20 bosons with linear attraction and Coulomb repulsion in 2D

In the 2D continuum (ħ = 1), 20 bosons have H = Σ pᵢ²/2 + Σ (1/(4rᵢⱼ) + rᵢⱼ), with 190 pairs. Bound the lowest energy E at zero total momentum.

Final and intermediate bounds are rounded outwards (lower ones down, upper ones up), with their coefficients rounded in the safe direction. Gaps come from the printed numbers.

1. Hall and Post's identity. At zero total momentum Σ pᵢ² = Σ (pᵢ − pⱼ)²/20, so H is 1/10 of a sum over pairs of h = −∇² + 5/(2r) + 10r.

2. A Coulomb envelope. Positive powers of r are convex in 1/r, so they lie above their tangents, and −∇² − g/r ≥ −g²/(2ℓ + 1)² at angular momentum ℓ.
Touching at r = 0.58, h ≥ −∇² + 11.6 − 0.864/r ≥ 11.6 − 0.864²/1 ≥ 10.853.
So E ≥ 19·10.853 ≥ 206.20.

3. Local energies. If φu > 0 and Q = r(h − ε)(φu)/φ ≥ 0, then h ≥ ε at that angular momentum, by Barta's inequality. The polynomial u is the series solution of Q = 0, cut off and rounded down.
ε = 12.0, φ = exp(−2r): Q = −ru″ − (1 − 4r)u′ + (4.5 − 16r + 10r²)u.
Then u = 1 + 4.5r gives Q ≥ 22.2r − 62r² + 45r³ ≥ 0, as 62² ≤ 4·22.2·45.
ε = 12.8, φ = exp(−2.6r): Q = −ru″ − (1 − 5.2r)u′ + (5.1 − 19.56r + 10r²)u.
Then u = 1 + 5.1r + 8.2r² gives Q ≥ 0.17r + 37.3r² − 110r³ + 82r⁴ ≥ 0, as 110² ≤ 4·37.3·82.
ε = 13.3, φ = exp(−3.6r): Q = −ru″ − (1 − 7.2r)u′ + (6.1 − 26.26r + 10r²)u.
Then u = 1 + 6.1r + 13.7r² + 14.5r³ gives Q ≥ 0.07r + 0.164r² + 102.8r³ − 243.8r⁴ + 145r⁵ ≥ 0, as 243.8² ≤ 4·102.8·145.
ε = 13.67, φ = exp(−5.3r): Q = −ru″ − (1 − 10.6r)u′ + (7.8 − 41.76r + 10r²)u.
Then u = 1 + 7.8r + 25.44r² + 46.89r³ + 54.52r⁴ + 41.32r⁵ + 19.56r⁶ gives Q ≥ 0.022r² + 0.1496r³ + 0.1776r⁴ + 0.2408r⁵ + 216.26r⁶ − 403.63r⁷ + 195.6r⁸ ≥ 0, as 403.63² ≤ 4·216.26·195.6.
The first polynomial gives E ≥ 19·12.0 = 228, and the last E ≥ 19·13.67 = 259.73.

4. A trial state. With all 20 in exp(−r²/2), the relative motion has the oscillator energy 19, half of it kinetic, and Σ⟨1/rᵢⱼ⟩ = 190·√(π/2) ≤ 238.13 and Σ⟨rᵢⱼ⟩ = 190·√(π/2) ≤ 238.13.

5. The upper bound. Stretching that state by t gives ⟨H⟩ ≤ 19/(2t²) + 59.533/t + 238.13t. At t = 0.62, E ≤ 268.38.

Result: 259.73 ≤ E ≤ 268.38. Relative to the trial state's kinetic energy, (19/2)/0.62² ≈ 24.7, the gaps are 252% (Coulomb envelope), 163% (first polynomial) and 35.0% (last polynomial). The pair's numerical solution, which guided each ε, would give 261.69 (uncertified).